Building the Kantorovich potential of four electrons on 7 sites of a honeycomb lattice

A finite lattice model has four electrons, at most one per site. Along two unit vectors at 60°, the sites are A (1,0), B (1,1), C (0,2), D (0,3), E (1,3), F (1,4), G (2,4):

  A
   B
  C
   D E
      F G

The Coulomb pair energy 100/r is rounded to w = 100, 58, 50, 38, 33, 29, 28, 25, 22 at squared distances r² = 1, 3, 4, 7, 9, 12, 13, 16, 21. The mean occupations are ρ = A 0.4, B 0.4, C 0.8, D 0.8, E 0.8, F 0.4, G 0.4. A plan is a mixture of configurations (lists of occupied sites) with these means, and V is the least mean repulsion of any plan. No quantum state with these occupations has less.

The pair energies are
    B   C   D   E   F   G
A 100  58  38  33  25  22
B     100  58  50  33  28
C         100  58  38  29
D             100  58  38
E                 100  58
F                     100

Given any potential u on the sites, call a configuration's repulsion minus its sum of u its net energy. If c is the lowest of the 35 net energies, averaging gives V ≥ c + Σ u_i ρ_i. Start from the Hartree potential Σ_{j≠i} w_ij ρ_j, rounded: u = A 162, B 231, C 216, D 237, E 223, F 220, G 160. The lowest is ABDF, with c = 312 − 162 − 231 − 237 − 220 = −538, so V ≥ −538 + 850 = 312.

If every lowest configuration has at most k electrons in a set S, but ρ(S) > k, raising u on S by δ gains δ(ρ(S) − k), until a fuller configuration ties. Each step scans many sets for an S with a large gain. It lists the configurations that are lowest, then one that ties with them soonest and its present net energy.
1. S = CDE has ρ = 2.4 but gets 1 from ABDF. BDEG has 2 there, at 332 − 231 − 237 − 223 − 160 = −519, so δ = 19. Now u = (162, 231, 235, 256, 242, 220, 160), c = −557, V ≥ 338.6.
2. S = CDE has ρ = 2.4 but gets at most 2 from ABDF, BDEG. CDEG has 3 there, at 383 − 235 − 256 − 242 − 160 = −510, so δ = 47. Now u = (162, 231, 282, 303, 289, 220, 160), c = −651, V ≥ 357.4.
3. S = ABCEFG has ρ = 3.2 but gets 3 from BDEG, CDEG. BCEF has 4 there, at 379 − 231 − 282 − 289 − 220 = −643, so δ = 8. Now u = (170, 239, 290, 303, 297, 228, 168), c = −675, V ≥ 359.
4. S = A has ρ = 0.4 but gets none from BCEF, BDEG, CDEG. ACDF has 1 there, at 317 − 170 − 290 − 303 − 228 = −674, so δ = 1. Now u = (171, 239, 290, 303, 297, 228, 168), c = −675, V ≥ 359.4.
5. S = AE has ρ = 1.2 but gets 1 from ACDF, BCEF, BDEG, CDEG. ACDE has 2 there, at 387 − 171 − 290 − 303 − 297 = −674, so δ = 1. Now u = (172, 239, 290, 303, 298, 228, 168), c = −676, V ≥ 359.6.

The lowest configurations can now be mixed into ρ, and such a plan attains the bound:
probability | configuration | repulsion | sum of u
0.2 | ACDE | 58 + 38 + 33 + 100 + 58 + 100 = 387 | 1063
0.2 | ACDF | 58 + 38 + 25 + 100 + 38 + 58 = 317 | 993
0.2 | BCEF | 100 + 50 + 33 + 58 + 38 + 100 = 379 | 1055
0.2 | BDEG | 58 + 50 + 28 + 100 + 38 + 58 = 332 | 1008
0.2 | CDEG | 100 + 58 + 29 + 100 + 38 + 58 = 383 | 1059
Hence V = 0.2·387 + 0.2·317 + 0.2·379 + 0.2·332 + 0.2·383 = 359.6, which is 65.36 below the mean field, Σ_{i<j} w_ij ρ_i ρ_j = 424.96. Relative to that 65.36, the gap was 73% initially, 32% after step 1, 0.92% after step 3 and 0.31% after step 4.